Eleven electrons in a three-dimensional parabolic dot

N = 11 electrons have H = Σ½(pᵢ² + rᵢ²) + ΣV(rᵢⱼ) on ℝ³, in oscillator units, with V = 4/r for each of 55 pair distances r. This is Hooke's atom with ω = 1/16 in atomic units. E is the ground-state energy.

Bounds are rounded outwards (lower ones down, upper ones up), and the constants in the tangent and Onsager bounds in the safe direction. Gaps come from the printed numbers.

Filling shells gives 2 × 1.5 + 6 × 2.5 + 3 × 3.5 = 28.5 for V = 0, of which 27 is internal. Keeping fractions x of the internal kinetic energy and y of the trap leaves 27√(xy).

Tangent: convexity in r² gives 1/r ≥ 3/(2 × 3.75) − r²/(2 × 3.75³). Over 55 pairs that uses 11 × 4/3.75³ ≤ 0.83438 of the trap, so E ≥ 1.5 + 27√0.16562 + 330/3.75, at least 100.48.

Pairs: give them 0.8 of the kinetic energy and 0.97 of the trap, as 1.6p²/11 + 0.97r²/22 + 4/r each. Its levels are certified to be at least 1.8233 if even and 1.8468 if odd, and the Young diagram [2⁵,1] allows the most even pairs, (55 − 20)/2 = 17.5. So E ≥ 1.5 + 27√(0.2 × 0.03) + 17.5 × 1.8233 + 37.5 × 1.8468 ≥ 104.75. Giving them everything, as Hall and Post do, yields 104.91, which is better.

Onsager: centre a countercharge 11 on the centre of mass, ρ = 0, filling a ball of radius 3.7. Its potential is at least 16.5(1 − ρ²/41.07)/3.7, and its self-energy is 72.6/3.7. Spreading each electron in a ball of radius 3.7/∛11 costs at most 0.9∛11/3.7. As field energy is positive, ΣV + 0.868656 × ½Σρᵢ² ≥ 4 × (29.4324 − 5.9507) up to rounding, so E ≥ 1.5 + 27√0.131344 + 93.9268, at least 105.21.

From above, average the C(12, 3) determinants of least quanta at internal frequency Ω. By relative quanta q, with 1/r in units of √(Ω/2π):
q | pairs | ⟨1/r⟩ | product
0 | 1739/176 | 2 | 19.761
1 | 2763/88 | 4/3 | 41.864
2 | 75/11 | 7/6 | 7.955
3 | 585/88 | 1 | 6.648
4 | 45/176 | 11/12 | 0.234
The sum is 76.462, so the energy is 1.5 + 13.5(Ω + 1/Ω) + 122.016√Ω, and Ω = 0.34 gives E ≤ 116.95.

Relative to the shift 116.95 − 28.5, the gaps are 19% for the tangent, 14% for pairs and 13% for Onsager, so 105.21 ≤ E ≤ 116.95.

For other N:
N | free | tangent point | tangent bound | radius | Onsager | Ω | upper
5 | 10.5 | 3 | 26.08 | 3 | 25.82 | 0.44 | 29.91
10 | 25 | 3.6 | 85.37 | 3.6 | 88.83 | 0.35 | 99.22
12 | 32 | 3.85 | 116.51 | 3.8 | 122.68 | 0.33 | 135.76
22 | 69 | 4.6 | 323.70 | 4.55 | 352.98 | 0.26 | 379.85